A donor in a prolate valley

The masses along x, y and z are 1, 1 and 2. In effective atomic units H = ½p_x² + ½p_y² + 0.25p_z² − 1/r. Enclose E, the lowest level with L_z = m = 1 and even parity under z → −z, in the 3D continuum.

Bounds are rounded outwards (lower ones down, upper ones up). Gaps and percentages come from the printed numbers.

Lowering every inverse mass to 0.5 leaves a Coulomb level with n = 2, so E ≥ −1/(2·0.5·2²) ≥ −0.2500. The kinetic energy contains 0.25(p_x² + p_y² + p_z²) and 0.25(p_x² + p_y²). Each can take part of the charge, as a Coulomb problem in 3 and 2 dimensions with n ≥ 2 and 3/2. Shares in the ratio 2 : 1.125 give E ≥ −1/6.25 ≥ −0.1600. From above, the trial function r e^(−λr) with nℓ = 2p has ⟨H⟩ = 0.45λ² − 0.5λ, and λ = 0.56 gives E ≤ −0.1388.

To prove E ≥ ε, show that H − ε has no negative eigenvalue. For a share t of the kinetic energy, write H − ε = [t(p² + λ²)/2 − 1/r] + W. The bracket is diagonal in the Sturmians, which are Coulomb functions with the common exponent λ and ⟨1/r⟩ = 1. Its entries are tλn − 1, with n = radial nodes + ℓ + 1, so only the first few are negative. W is a sum of squares ‖Xψ‖². Projecting each Xψ on a few Sturmians can only lower it, and leaves a finite matrix (Bazley–Fox).

Take t = 0.5, λ = 0.76 and ε = −0.1445, so that W = 0.25(p_x² + p_y²) + 0.0001. Drop the last term, which is positive. Let c₁ to c₉ be ψ's coefficients on (nℓ) = 2p, 3p, 4p, 4f, 5p, 5f, 6p, 6f, 6h. The bracket is nonnegative on all others, and on these it gives
  −0.24c₁² + 0.14c₂² + 0.52c₃² + 0.52c₄² + 0.9c₅² + 0.9c₆² + 1.28c₇² + 1.28c₈² + 1.28c₉².
Projected on n ≤ 5, the term in p_x² + p_y² adds
  0.3008(c₁ + (9/19)c₂ − (2√10/95)c₃ + 0.3727c₄ − (√5/19)c₅ + (4√30/133)c₆ − (√35/95)c₇ + 0.06989c₈)²
  + 0.3600(c₂ + (√10/6)c₃ − (√15/126)c₄ − (√5/9)c₅ + (4√30/63)c₆ − (√35/45)c₇ + (4√15/105)c₈)²
  + 0.3800(c₃ − (√6/42)c₄ + (4√2/15)c₅ − (2√3/105)c₆ − (√14/15)c₇ + (4√6/35)c₈)²
  + 0.3366(c₄ + (5√2/62)c₆ − (7/62)c₈ + (5√14/31)c₉)²
  + 0.2837(c₅ − (√6/28)c₆ + (2√7/7)c₇ − (3√3/28)c₈)²
  + 0.1313(c₆ + (√2/3)c₈ − (√7/15)c₉)²
  + 0.09500(c₇)²
  + 0.09500(c₈)²
  + 0.09500(c₉)².
The sum has the diagonal 0.0608, 0.567, 1.00, 0.900, 1.26, 1.09, 1.57, 1.46, 1.50. Eliminating c₉ down to c₁ gives the pivots 1.50, 1.46, 1.56, 1.08, 1.24, 0.869, 0.967, 0.504, 0.0091. With no negative pivots, E ≥ −0.1445.

Now every square is projected on n ≤ N + 1 and ℓ ≤ max ℓ + 1. The upper bound is Rayleigh–Ritz's on n ≤ N, with its own λ, and both are checked in interval arithmetic.
N | max ℓ | functions | λ | t | lower | upper | gap/binding | seconds, given λ
2 | 1 | 1 | 0.75 | 0.49 | −0.1445 | −0.1388 | 0.040 | 0.04
3 | 2 | 2 | 0.75 | 0.49 | −0.1437 | −0.1388 | 0.035 | 0.04
4 | 3 | 4 | 0.9 | 0.35 | −0.14194 | −0.14153 | 0.0029 | 0.04
6 | 5 | 9 | 1 | 0.28 | −0.141737 | −0.141689 | 3.4e-4 | 0.05
8 | 7 | 16 | 1.2 | 0.19 | −0.141712 | −0.1416987 | 9.4e-5 | 0.05
11 | 10 | 30 | 1.2 | 0.19 | −0.1417032 | −0.14170124 | 1.4e-5 | 0.05
15 | 11 | 54 | 1.5 | 0.12 | −0.14170164 | −0.141701419 | 1.6e-6 | 0.06
21 | 13 | 98 | 1.5 | 0.12 | −0.141701465 | −0.141701433 | 2.3e-7 | 0.08
The binding energy obeys 0.141701433 ≤ −E ≤ 0.141701465, and relative gaps use its lower end. The earlier lower bounds fall short of the best upper one by 76% (heaviest mass), 13% (split charge) and 2.0% (the worked projection).

At N = 11 and ε = −0.1417032, W = 0.405(p_x² + p_y²) + 0.155p_z² + 0.0049032. Without the term in p_x² + p_y², the bound is −0.53; without p_z², the bound is −0.163.

Keeping only the lowest angular momenta, at N = 11 and the same λ, with t searched afresh:
max ℓ | its weight in ψ at N = 21 (uncertified) | lower | upper
1 | 0.98208 | −0.1455 | −0.1388
3 | 0.01758 | −0.141776 | −0.141612
5 | 3.3e-4 | −0.1417047 | −0.1416989
7 | 6.4e-6 | −0.1417032 | −0.14170119

The best Ritz function's moments (uncertified), with the first trial's in brackets, are ⟨1/r⟩ ≈ 0.283 (0.280), ⟨x² + y²⟩ ≈ 20.3 (19.1), ⟨z²⟩ ≈ 3.18 (4.78), ⟨p_x² + p_y²⟩ ≈ 0.237 (0.251) and ⟨p_z²⟩ ≈ 0.0922 (0.0627).

Other levels, bounded the same way:
sector | level | lower | upper | level − E ≥ | ≤
m = 0, even in z | 1 | −0.62077 | −0.62071 | −0.47907 | −0.47900
m = 0, odd in z | 1 | −0.18556 | −0.18555 | −0.04386 | −0.04384
m = 1, odd in z | 1 | −0.07309 | −0.07307 | 0.06861 | 0.06864

Varying the mass along z:
mass along z | binding at least | at most
0.6 | 0.11199 | 0.11201
1.4 | 0.13327 | 0.13329
2 | 0.14170 | 0.14171
2.8 | 0.14925 | 0.14926